H in an anisotropic trap, odd in z: a lower bound from the local energy, built term by term

An electron moves at distance r from a charge 1 fixed at the origin, and at distance ρ from the z axis. A harmonic trap centred on the origin has frequency 0.025 along z and 0.08 across. E is the lowest level with angular momentum 0 about the z axis that is odd in z. In atomic units
  H = −∇²/2 + V, with V = −1/r + 2ρ²/625 + z²/3200.
A large variational calculation gives E ≈ −0.092745 (computed). The task is to prove a lower bound without a basis set.

The configurations are 0 ≤ ρ ≤ r, and V = −1/r + r²/3200 + 231ρ²/80000. The lowest state is unique and has no nodes beyond those that its symmetry forces, so it is χ times a function of r and ρ, where χ = z. As ∇²χ = 0, ∇²(χf) = χΔf, where Δf = ∇²f + 2∇χ·∇f/χ. Then
  |∇r|² = 1, |∇ρ|² = 1, ∇r·∇ρ = ρ/r, Δr = 4/r, Δρ = 1/ρ.

The local energy of φ = χ exp(−S) is
  W = Hφ/φ = V + ΔS/2 − |∇S|²/2.
For any state ψ of this form, integration by parts gives ⟨ψ|H − W|ψ⟩ = ∫|∇ψ − ψ∇φ/φ|²/2 ≥ 0, so E ≥ inf W (Barta's inequality). Here S must be finite inside the region. It may have cusps, but no kink across a surface, which would add a delta function to W. W is concave in the coefficients of S, so optimizing them is a convex problem with one constraint for each configuration, and only a few constraints are active. Adding a multiple of f to S changes W at the rate Δf/2 − ∇S·∇f. It can raise the best bound by at most its coefficient times the sum of these rates, weighted by the active constraints' Lagrange multipliers. Limits are for ε → 0⁺. Where W diverges, the constraint is that its leading coefficient is not negative, and the rates are those of that coefficient. The rates use the printed coefficients. Multipliers and optimized values are only computed. The multipliers add up to 1, apart from those where W diverges, and negligible ones are left out. “Proved” means that W ≥ the bound, with its denominators cleared, was verified rigorously for all configurations by Bernstein subdivision. Proved bounds are rounded down, and the gaps and their percentages come from the bounds and E as printed.

Start with S = αr, for which
  W = (2α − 1)/r − α²/2 + r²/3200 + 231ρ²/80000.
With α = 0.52, E ≥ −0.121 is proved, which leaves a gap of 0.028 to the computed E.
At the optimum, the active constraint is:
  (1) r = 3.86, ρ = 0 (along the axis): multiplier 1
Constraint (1) lies on ρ = 0, where
  W = (2α − 1)/r − α²/2 + r²/3200.

Each new term comes from a scan of simple ones, with constants sized from the variational wave function. Every candidate in turn is added, with all the coefficients roughly optimized, and one is picked by how much of the gap it closes, with a penalty for a long Δf. The other candidates shown are sampled afterwards, favouring those that gain, but leaving out any that beat it or nearly tie. Pairs of the candidates shown are tried too, though some may be skipped. A pair is kept only if it looks clearly better than those tried that include the term picked and have no tiny coefficient. The search also tries dropping a term that it added earlier, or changing any constant in it. These tries are reported only when they are adopted.

Round 1. About 80 candidates are tried for a term βf, including these:
  f = ρ⁴/r², Δf = 16ρ²/r² − 18ρ⁴/r⁴.
  f = (r² − ρ²)²/r², Δf = 2 + 16ρ²/r² − 18ρ⁴/r⁴.
  f = r²ρ²/(5 + r²), Δf = 4r²/(5 + r²) + 18ρ²/(5 + r²) − 26r²ρ²/(5 + r²)² + 8r⁴ρ²/(5 + r²)³.
  f = ln(50 + r² − ρ²), Δf = 6/(50 + r² − ρ²) − 4r²/(50 + r² − ρ²)² + 4ρ²/(50 + r² − ρ²)².
With all the coefficients optimized again:
  f | rate at (1) | best β | bound
  ρ⁴/r² | 0 | no gain (meaning under about 1% of what is left to gain)
  (r² − ρ²)²/r² | −3.0 | −0.0038 | −0.1110
  r²ρ²/(5 + r²) | 1.5 | 0.014 | −0.0996
  ln(50 + r² − ρ²) | −0.023 | −0.42 | −0.1112
Keep r²ρ²/(5 + r²), so that S = αr + βr²ρ²/(5 + r²).
With β = 0.014 and α = 0.53, E ≥ −0.0997 is proved, which leaves a gap of 0.0070.
At the optimum, the active constraints are:
  (1) r = 3.24, ρ = 0.03 (at 1° to the axis): multiplier 0.64
  (2) r = 4.1, ρ = 4.1 (perpendicular to the axis): multiplier 0.36
Constraint (2) lies on r = ρ, where
  W = (2α − 1)/ρ + 2ρ²/625 + 11βρ²/(5 + ρ²) − 13βρ⁴/(5 + ρ²)² + 4βρ⁶/(5 + ρ²)³ − (α + 4βρ³/(5 + ρ²) − 2βρ⁵/(5 + ρ²)²)²/2.

Round 2. About 80 candidates are tried for a term γf, including these:
  f = r²/(20 + r²), Δf = 40(100 + r²)/(20 + r²)³.
  f = ln(10 + r), Δf = 4/(r(10 + r)) − 1/(10 + r)².
  f = r²ρ²/(50 + r²), Δf = 4r²/(50 + r²) + 18ρ²/(50 + r²) − 26r²ρ²/(50 + r²)² + 8r⁴ρ²/(50 + r²)³.
  f = ρ⁴/r³, Δf = 16ρ²/r³ − 24ρ⁴/r⁵.
  f = ln(1 + r), Δf = 4/(r(1 + r)) − 1/(1 + r)².
With all the coefficients optimized again:
  f | rates at (1), (2) | weighted sum | best γ | bound
  r²/(20 + r²) | 0.0041, −0.030 | −0.0082 | −0.28 | −0.0978
  ln(10 + r) | 0.0037, −0.013 | −0.0023 | −1.3 | −0.0968
  r²ρ²/(50 + r²) | 0.35, −0.30 | 0.12 | 0.0054 | −0.0992
  ρ⁴/r³ | 0.00021, −1.6 | −0.58 | −0.0025 | −0.0989
  ln(1 + r) | −0.0072, −0.049 | −0.022 | −0.039 | −0.0987
Keep ln(10 + r), so that S = αr + βr²ρ²/(5 + r²) + γ ln(10 + r).
With γ = −1.3, β = 0.0137 and α = 0.631, E ≥ −0.097 is proved, which leaves a gap of 0.0043.
At the optimum, the active constraints are:
  (1) r = 4.9, ρ = 0 (along the axis): multiplier 0.52
  (2) r = 4.3, ρ = 4.3 (perpendicular to the axis): multiplier 0.34
  (3) r = 1.4, ρ = 0 (along the axis): multiplier 0.14

Round 3. About 80 candidates are tried for a term δf, including these:
  f = ρ⁴/r².
  f = ρ⁴/(1 + r)³, Δf = 16ρ²/(1 + r)³ − 36ρ⁴/(r(1 + r)⁴) + 12ρ⁴/(1 + r)⁵.
  f = ln(10 + r² − ρ²), Δf = 6/(10 + r² − ρ²) − 4r²/(10 + r² − ρ²)² + 4ρ²/(10 + r² − ρ²)².
  f = ρ, Δf = 1/ρ. It makes εW → δ/2 at r = 5 + ε, ρ = ε, so δ ≥ 0.
  f = ln(50 + r²), Δf = 10/(50 + r²) − 4r²/(50 + r²)².
With all the coefficients optimized again:
  f | rates at (1), (2), (3) | weighted sum | best δ | bound
  ρ⁴/r² | 0, −6.6, 0 | −2.2 | −0.00018 | −0.0964
  ρ⁴/(1 + r)³ | 0, −0.88, 0 | −0.30 | −0.0014 | −0.0964
  ln(10 + r² − ρ²) | −0.11, 0.3, 0.10 | 0.059 | 0.0060 | −0.0966
  ρ | +∞, −0.54, +∞ | +∞ | 0.0011 | −0.0965
  ln(50 + r²) | −0.013, −0.017, 0.067 | −0.0032 | −0.29 | −0.0963
Keep ln(50 + r²), so that S = αr + βr²ρ²/(5 + r²) + γ ln(10 + r) + δ ln(50 + r²).
With δ = −0.3, γ = −2.5, β = 0.0137 and α = 0.754, E ≥ −0.0965 is proved, which leaves a gap of 0.0038.
At the optimum, the active constraints are:
  (1) r = 2.2, ρ = 0 (along the axis): multiplier 0.36
  (2) r = 4.3, ρ = 4.3 (perpendicular to the axis): multiplier 0.33
  (3) r = 6.7, ρ = 0 (along the axis): multiplier 0.31

Round 4. About 70 candidates are tried for a term ηf, including these:
  f = ρ⁶/r⁵, Δf = 36ρ⁴/r⁵ − 50ρ⁶/r⁷.
  f = ρ², Δf = 4.
  f = ρ³/(1 + r), Δf = 9ρ/(1 + r) − 10ρ³/(r(1 + r)²) + 2ρ³/(1 + r)³.
  f = ρ²/(1 + ρ), Δf = 4/(1 + ρ) − 5ρ/(1 + ρ)² + 2ρ²/(1 + ρ)³.
  f = ρ⁴/r³.
  f = (r² − ρ²)/(1 + r), Δf = 6/(1 + r) − 8r/(1 + r)² + 8ρ²/(r(1 + r)²) + 2r²/(1 + r)³ − 2ρ²/(1 + r)³.
  f = ρ⁴/r².
With all the coefficients optimized again:
  f | rates at (1), (2), (3) | weighted sum | best η | bound
  ρ⁶/r⁵ | 0, −2.3, 0 | −0.76 | −0.00098 | −0.0960
  ρ² | 2, −3.6, 2 | 0.15 | 0.0023 | −0.0961
  ρ³/(1 + r) | 0, −4.1, 0 | −1.4 | −0.0011 | −0.0956
  ρ²/(1 + ρ) | 2, −0.51, 2 | 1.2 | 0.0035 | −0.0953
  ρ⁴/r³ | 0, −1.6, 0 | −0.53 | −0.0021 | −0.0958
  (r² − ρ²)/(1 + r) | −0.25, 0.57, −0.52 | −0.063 | −0.0035 | −0.0962
  ρ⁴/r² | 0, −6.6, 0 | −2.2 | −0.00043 | −0.0958
Keep ρ²/(1 + ρ), so that S = αr + βr²ρ²/(5 + r²) + γ ln(10 + r) + δ ln(50 + r²) + ηρ²/(1 + ρ).
With η = 0.003, δ = −0.42, γ = −3.03, β = 0.01315 and α = 0.803, E ≥ −0.0954 is proved, which leaves a gap of 0.0027.

In all, S = 0.803r + 0.01315r²ρ²/(5 + r²) − 3.03 ln(10 + r) − 0.42 ln(50 + r²) + 0.003ρ²/(1 + ρ)
gives E ≥ −0.0954. The gap is 9.4% of the first one. Optimized, all the terms give −0.0953, and leaving out one that was added earlier would give:
  without r²ρ²/(5 + r²): −0.1056
  without ln(10 + r): −0.0973
  without ln(50 + r²): −0.0965